Temple's bound with a proved gap for a 12-site piece of the triangular lattice in the Hubbard model

The sites, with one orbital each, lie on a triangular grid:

 1   2           3
   4   5   6   7
         8       9
          10  11  12

The 16 nearest-neighbour bonds are 1–2, 4–5–6–7, 10–11–12, 1–4, 2–4, 2–5, 3–7, 5–8, 6–8, 7–9, 8–10, 9–11 and 9–12. The Hamiltonian is H = −t Σ hᵢⱼ + U Σ nᵢ↑nᵢ↓, where hᵢⱼ = Σσ (c†ᵢσ cⱼσ + h.c.) hops along a bond. Here t = −1 and U = 3, so energies are in units of |t|.

With four electrons and total spin 0, this finite lattice model has 1,716 multiplets, with energies E₀ ≤ E₁ ≤ …. We bound E₀ from both sides, using only products of the Hamiltonian with vectors.

Bounds are rounded outwards: lower ones (including Temple's ρ) down, and upper ones (the mean energies) up. Differences and percentages come from the printed numbers.

Temple's inequality says that a state with mean energy m and variance σ² gives E₀ ≥ m − σ²/(ρ − m), provided that m < ρ ≤ E₁. It follows from ⟨(H − E₀)(H − ρ)⟩ ≥ 0. A Ritz value for E₁ is an upper bound, so it can't serve as ρ. But the repulsion is positive, so no level Eⱼ falls as U grows, and at U = 0 all are known. The one-electron levels are −2.1126, −1.9494, −1.4330, −1 (twice), −0.7333, −0.3907, 0.3096, 1.2938, 1.6761, 2.3879 and 2.9515. Listing their occupations from the lowest up, the free singlets begin:

level | occupations | energy
E₀ | 22 | −8.1240
E₁ | 211 | −7.6076
E₂ | 121 | −7.4444
E₃–E₄ | 2101, 21001 | −7.1746
E₅ | 202 | −7.0912

The free E₁ gives ρ = −7.608, but at U = 3 the best trial state has m = −7.3351959, which is above it. So start from E₃ ≥ −7.175 and raise U in steps, with the start and the steps planned from the numerical low spectrum up to the final U. Eⱼ ≥ x means that at most j levels lie below x, so finding i of them in a window under x leaves at most j − i below the window, there and at all larger U. Residuals verify each value to 10⁻⁴ (0.02 s in all, without the planning).

U | known | eigenvalues found below that | conclusion
0.7 | E₃ ≥ −7.175 | −7.1823 | E₂ ≥ −7.183
1.45 | E₂ ≥ −7.183 | −7.1889 | E₁ ≥ −7.189

So ρ = −7.189 is valid at U = 3, whereas such a chain from E₂ is estimated to end near −7.46. The trial states are Lanczos vectors grown from the free ground singlet, which has Σ⟨nᵢ↑nᵢ↓⟩ = 0.0108 + 2×0.0099 + 0.0042 + 0.1396 + 0.0495 + 0.0833 + 0.0537 + 0.0314 + 0.0318 + 0.0210 + 0.0002 = 0.4453, and so m ≈ −8.1240 + 3×0.4453. The tridiagonal matrix begins with −6.79, −0.07, 0.85, 4.96, 2.79 on its diagonal and 1.70, 3.15, 5.22, 4.88 beside it. Lehmann's bound is Temple's for the vector of the same Krylov space that makes it highest. Widths are shares of the 0.548 that m gains in all.

Lanczos steps | m ≥ E₀ | σ² | ρ − m | Temple | width | Lehmann | width
0 | −6.787 | 2.91 | −0.402 | no bound | – | no bound | –
1 | −7.195486 | 0.538 | 0.006486 | −90.2 | 15147% | −89.1 | 14946%
2 | −7.2736 | 0.305 | 0.0846 | −10.9 | 662% | −9.76 | 454%
3 | −7.3097 | 0.101 | 0.1207 | −8.15 | 153% | −7.88 | 104%
4 | −7.323 | 0.0430 | 0.134 | −7.65 | 60% | −7.52 | 36%
6 | −7.332 | 0.0102 | 0.143 | −7.404 | 13% | −7.369 | 6.8%
8 | −7.3342 | 0.00236 | 0.1452 | −7.351 | 3.1% | −7.3422 | 1.5%
10 | −7.33476 | 0.000755 | 0.14576 | −7.3400 | 0.96% | −7.3370 | 0.41%
12 | −7.33499 | 0.000408 | 0.14599 | −7.3378 | 0.51% | −7.33586 | 0.16%
15 | −7.33515 | 0.000121 | 0.14615 | −7.33598 | 0.15% | −7.33540 | 0.046%
20 | −7.3351959 | 0.0000042 | 0.1461959 | −7.335225 | 0.0053% | −7.335210 | 0.0026%

Taking E₀ ≈ −7.3351959, after four steps the upper bound is off by 0.012 and Temple's by 0.31. The inequality allows the admixed states to sit at ρ, 0.146 above E₀, while their typical excitation energy σ²/(m − E₀) is 0.0430/0.012 ≈ 3.6. The numerical E₁ ≈ −6.980 in place of ρ would narrow Temple's last bracket by a factor of 2.43. Temple's last bound is −7.335225, and Lehmann's best gives −7.335210 ≤ E₀ ≤ −7.3351959. This singlet is nondegenerate, with the next at least 0.1461959 higher.